Young-diagram inequalities for an SU(3) strip with four sites and one heptagon per cell

For each n ∈ ℤ, the sites aₙ, bₙ, cₙ and dₙ have three states (colours), P swaps two sites, and

H = Σₙ [2 [P(aₙ, bₙ) + P(bₙ, cₙ) + P(cₙ, cₙ₊₁)] + 3 [P(aₙ, dₙ) + P(dₙ, aₙ₊₁)]].

Bound the ground-state energy per cell, e, in exact rationals.

Bounds and percentage ranges are rounded outwards (lower ends down, upper ends up), but values after ≈ are rounded to the nearest. The gap and percentages come from the printed bounds.

Averaged over n, let x = ⟨P(aₙ, bₙ)⟩, y = ⟨P(aₙ, dₙ) + P(dₙ, aₙ₊₁)⟩/2, z = ⟨P(bₙ, cₙ)⟩ and u = ⟨P(cₙ, cₙ₊₁)⟩, so that e = 2x + 6y + 2z + 2u. A block here is two groups of sites, with one coupling inside each and one between them. The sum P(A) of all swaps in a group equals Σ(column − row) over the boxes of its Young diagram, which has at most three rows and is written by row lengths. The swaps across are P(A; B) = P(A ∪ B) − P(A) − P(B), and α⊗β → γ gives the diagrams of A, B and A ∪ B. A block's lowest level, averaged over its images under the lattice's symmetries, is a linear inequality on the means, and a linear program combines these.

Single bonds give x ≥ −1, y ≥ −1, z ≥ −1 and u ≥ −1, so e ≥ −2 − 6 − 2 − 2 = −12. Such blocks of three gain nothing in x, y, z and u alone.

Blocks of four sites:
- P(d₁, b₂, d₂; a₂) is least for [21]⊗[1] → [211], at −2 − 0 = −2, so x + 2y ≥ −2 (the last optimum had −3).
- P(c₁, b₂, c₃; c₂) is least for [21]⊗[1] → [211], at −2 − 0 = −2, so z + 2u ≥ −2 (was −3).
Then e = 2(x + 2y) + 2y + z + (z + 2u) ≥ −4 − 2 − 1 − 2 = −9. An optimal point is x = 0, y = −1, z = −1, u = −1/2. Such blocks of five or six gain nothing in x, y, z and u alone.

Bring in the uncoupled p = ⟨P(aₙ, aₙ₊₁)⟩, which must cancel in the end:
- P(d₁, b₂, d₂, a₃; a₂) is least for [22]⊗[1] → [221], at −2 − 0 = −2, tied with [31]⊗[1] → [311], so x + 2y + p ≥ −2.
- 2P(a₁, a₂; d₁) − P(a₁, a₂) is least for [11]⊗[1] → [111], at 2(−3 + 1) − (−1) = −3, tied with [2]⊗[1] → [21], so 4y − p ≥ −3.
Then e = (3/2)(x + 2y) + (1/2)(x + 2y + p) + (1/2)(4y − p) + z + (z + 2u) ≥ −3 − 1 − 3/2 − 1 − 2 = −17/2 = −8.5. An optimal point is x = −1/2, y = −3/4, z = −1, u = −1/2, p = 0.

All two-group blocks of up to six among nine consecutive sites (ordered a₁, b₁, c₁, d₁, a₂, …), with 23 unknowns, give e ≥ −8.2108 from 17 inequalities, a separate certificate that is not printed. The uncoupled p was picked with hindsight, by trying subsets of the means in this program's certificate.

From above, take products of antisymmetrized blocks. A swap is −1 inside one, and between blocks its mean is the chance of equal colours. Periods of 1, 2 and 3 cells were searched.
- Single sites, repeated every two cells: give colour 1 to a₁, c₁, a₂, colour 2 to b₁, d₁, b₂, d₂ and colour 3 to c₂. Then x = 0, y = 0, z = 0 and u = 0, so e ≤ 0.
- Pairs, repeated every two cells: antisymmetrize b₁c₁ in colours {1, 2}, d₁a₂ in colours {1, 2}, b₂c₂ in colours {1, 3} and d₂a₃ in colours {1, 3}. Then x = 1/4, y = (−2×1 + 2×1/4)/4 = −3/8, z = −1 and u = 1/4, so e ≤ −13/4 = −3.25.
- Up to three sites, repeated every three cells: antisymmetrize a₁b₁c₁ in a singlet, d₁a₂b₂ in a singlet, c₂b₃c₃ in a singlet and d₂a₃d₃ in a singlet. Then x = (−2×1 + 1/3)/3 = −5/9, y = (−3×1 + 3×1/3)/6 = −1/3, z = (−2×1 + 1/3)/3 = −5/9 and u = (2×1/3 − 1)/3 = −1/9, so e ≤ −40/9 ≈ −4.4444.

Numerically, weighted clusters of 9 sites certify e ≥ −7.634 (0.2 s for the best cluster tried), and a matrix-product state of bond dimension 32 certifies e ≤ −6.375 (3 s). The gap between the rational bounds −8.2108 (from all two-group blocks) and −40/9 is 3.77, about 36% of the best upper bound's depth below the infinite-temperature energy of 4. By the numerical bounds, the rational lower bound's own error is 15 to 49% of that gap.

The matrix-product state has x = −0.315, y = −0.617, z = −0.753, u = −0.270 and p = 0.207 (uncertified).

With coupling J on the x, z and u bonds, e = Jx + 6y + Jz + Ju. Leaving out the uncoupled pairs, the inequalities above give:

J | optimal x, y, z, u | e ≥
0 to 3 | 0, −1, −1, −1/2 | −6 − (3/2)J
3 to 12 | −1, −1/2, −1, −1/2 | −3 − (5/2)J